Weighted clusters for the spin-1 bilinear-biquadratic model on the bond-decorated martini lattice, J = (1, 1, 1), b = 0.5

Spins 1 sit on the infinite martini lattice with an extra site on every bond. Its 2D cell has ten sites (A1 to A3, B, C1 to C3, D1 to D3), and D2(0,1) is D2 shifted by (0,1) cells. Each cell's twelve bonds form three symmetry classes:
class 1, J₁ = 1: A1–C1, A1–C3, A2–C1, A2–C2, A3–C2, A3–C3 (making hexagons)
class 2, J₂ = 1: A1–D2, A2–D1, A3–D3 (making dimers)
class 3, J₃ = 1: B–D1, B–D2(0,1), B–D3(1,0) (making three-arm stars)
H = Σ J [Sᵢ·Sⱼ + b (Sᵢ·Sⱼ)²] counts each bond once, with b = 0.5 and ħ = 1. Bound the ground-state energy per site, e.

Bounds are rounded outwards (lower ones down, upper ones up). Unless stated otherwise, gaps and percentages come from the printed numbers.

Let c₁, c₂, c₃ be the means of ⟨S·S⟩ over each class and q₁, q₂, q₃ those of ⟨(S·S)²⟩ over each class. Then e = 0.6 c₁ + 0.3 c₂ + 0.3 c₃ + 0.3 q₁ + 0.15 q₂ + 0.15 q₃. One bond has S·S = −2, −1, 1 at total spin 0, 1, 2, with levels 0, −0.5, 1.5. Term by term, e ≥ −(6/5) × 0.5 = −0.6000.

Any state bounds e from above. These repeat a unit along the given cell vectors, perhaps with commuting or disjoint gates on top, so that interval arithmetic can evaluate them on the infinite lattice.
optimized unit | repeated by | e ≤
ten unentangled spins | (1,0) (0,1) | 10⁻⁶
two 10-site clusters | (1,0) (1,−2) | −0.1910
two 10-site clusters joined by two 3-site gates | (1,0) (1,−2) | −0.2436

For Anderson's cluster bound, spread one cell's total couplings, 6 for c₁, 3 for c₂, 3 for c₃, 3 for q₁, 1.5 for q₂ and 1.5 for q₃, over the matching terms in a cluster, to make an operator W. Averaged over its symmetry copies, ⟨W⟩ = 10e in the ground state, so e ≥ λ/10 for its lowest eigenvalue λ. The weights can be tuned, and other terms added with weights that cancel over equivalent places, since neither changes that average. These are five of 19 clusters tried with tuned weights, each the best trade-off of bound and simplicity in its size range, except IV, picked as a weaker contrast:
I, A1 with its three neighbours and one further site: A1, D2, B(0,−1), C1, C3
II, a class-1 bond with its three neighbours and one further site: A1, C1, C3, D2, A2, B(0,−1)
III, a class-1 bond with its three neighbours and three further sites: A1, C1, C3, D2, A2, A3, B(0,−1), D3(1,−1)
IV, B with its three neighbours and four further sites: B, D1, D2(0,1), D3(1,0), A1(0,1), A3(1,0), C1(0,1), C2(1,0)
V, A1 with its three neighbours and six further sites: A1, D2, B(0,−1), C1, C3, A2, A3, C2, D1(0,−1), D3(1,−1)

The table has certified lower bounds on e, with the number of free weights in brackets. The gap is from a row's best bound to the best trial state's energy, relative to 1.0436, that state's depth below the infinite-temperature energy 0.8.
cluster | sites | bonds by class | equal weights | tuned weights | added pair terms | added four-site terms | gap | seconds
I | 5 | 2+1+1 | −0.3417 | none free | none free | none free | 9.4% | <0.1
II | 6 | 3+1+1 | −0.3720 | −0.3342 (4) | −0.3332 (8) | −0.3332 (14) | 8.6% | 0.2
III | 8 | 4+1+2 | −0.3830 | −0.3265 (8) | −0.3250 (22) | −0.3244 (71) | 7.7% | 3
IV | 8 | 2+2+3 | −0.4561 | −0.4495 (2) | −0.4491 (6) | −0.4486 (12) | 20% | 0.5
V | 10 | 6+1+3 | −0.3400 | −0.2722 (6) | −0.2680 (14) | not run | 2.3% | 15
On V, tuned weights close 70% of the gap from −0.3400 and added pair terms 4.4%. The 6 sites of II beat the 8 of IV by 0.1154.

Number the sites of V from 1 to 10. Each row's terms share its weight evenly.
for | terms | equal weight | mean in a ground state of that W | tuned weight
c₁ | 1–4, 1–5 | 2 | −0.869 | 5.76
c₁ | 4–6, 5–7 | 2 | −1.149 | 0.22
c₁ | 6–8, 7–8 | 2 | −1.169 | 0.02
c₂ | 1–2 | 3 | −1.109 | 3
c₃ | 2–3 | 1 | −0.660 | 1.11
c₃ | 3–9, 3–10 | 2 | −0.939 | 1.89
q₁ | 1–4, 1–5 | 1 | 1.597 | 2.86
q₁ | 4–6, 5–7 | 1 | 1.523 | 0.12
q₁ | 6–8, 7–8 | 1 | 1.679 | 0.02
q₂ | 1–2 | 1.5 | 1.439 | 1.5
q₃ | 2–3 | 0.5 | 1.557 | 0.54
q₃ | 3–9, 3–10 | 1 | 1.105 | 0.96
Equal weights let c₁ be −1.169 on 6–8 but −0.869 on the equivalent 1–4. Tuning gives these two terms the weights 0.010 and 2.9, and both means become −0.984 in a mixture of the tuned W's lowest states. For total Sᶻ = 0, 1, 2, 3, 4, W's lowest levels are −2.7225, −2.7225, −2.7189, −2.7030, −2.6706, and no other sector goes below the least of them. With these rounded weights, interval Cholesky factorization proves W ≥ −2.7226, so e ≥ −0.2723. The table's −0.2722 comes from a separate certificate, with the weights tuned to seven decimals.

That optimum still tells apart operators that the lattice makes equivalent. Added terms equalize the sets (a), (b) and (c) in turn, each the best of up to four tried, using three of the eight further free weights.
set | added terms | mean just before its turn | weight
(a) | (S·S)² on 4–5 | 1.114 | −0.214
(a) | (S·S)² on 4–8, 5–8 | 1.337 | 0.214
(b) | S·S on 4–5 | 0.490 | 0.146
(b) | S·S on 4–8, 5–8 | 0.203 | −0.146
(c) | S·S on 2–9, 2–10 | 0.078 | −0.046
(c) | S·S on 9–10 | 0.290 | 0.046
The twelve earlier weights are now 5.222, 0.509, 0.269, 3, 1.243, 1.757, 2.378, 0.427, 0.195, 1.5, 0.699, 0.801. With this rounding, W ≥ −2.6843, so e ≥ −0.2685, a gain of 0.0038. With unrounded weights, the three steps bring 44%, 42% and 14% of the gain. The table's −0.2680 comes from a separate certificate, with all 14 free weights tuned to seven decimals.

The best lower bound is the table's entry for V with added pair terms, whose certificate isn't printed. So −0.2680 ≤ e ≤ −0.2436, which is 0.2436 to 0.2680 below the unentangled state's 0. Diagonalizing 10 sites with periods (1,0) (0,1) gives an uncertified −0.2477.
uncertified mean | optimum of cluster V | best trial state | difference × coefficient in e
c₁ | −0.9914 | −1.1531 | −0.0970
c₂ | −1.0113 | −1.1489 | −0.0413
c₃ | −0.9619 | −1.1477 | −0.0557
q₁ | 1.5664 | 1.8820 | 0.0947
q₂ | 1.5047 | 1.9198 | 0.0623
q₃ | 1.4881 | 1.8975 | 0.0614
The last column adds up to 0.0244, which is cluster V's gap.

Retuning cluster III, without added terms, at other values of b gives these bounds, beside some of its uncertified means:
b | e ≥ | q₁ | q₂ | q₃
−0.1 | −1.8997 | 2.46 | 2.27 | 2.59
0.1 | −1.3233 | 2.37 | 2.20 | 2.47
0.3 | −0.7760 | 2.19 | 2.07 | 2.27
0.7 | −0.0030 | 1.24 | 1.31 | 1.12
0.9 | 0.2751 | 1.11 | 1.17 | 1.05
1.3 | 0.7890 | 1.05 | 1.08 | 1.01
Used as a trial state at another b, the original ground state has energy e + (0.6 q₁ + 0.3 q₂ + 0.3 q₃)(b − 0.5), which can't be below that row's bound. Since e ≤ −0.2436, b = 0.9 gives 0.6 q₁ + 0.3 q₂ + 0.3 q₃ ≥ (0.2751 + 0.2436)/0.4 ≥ 1.296 and b = 0.3 gives 0.6 q₁ + 0.3 q₂ + 0.3 q₃ ≤ (−0.7760 + 0.2436)/(−0.2) ≤ 2.662.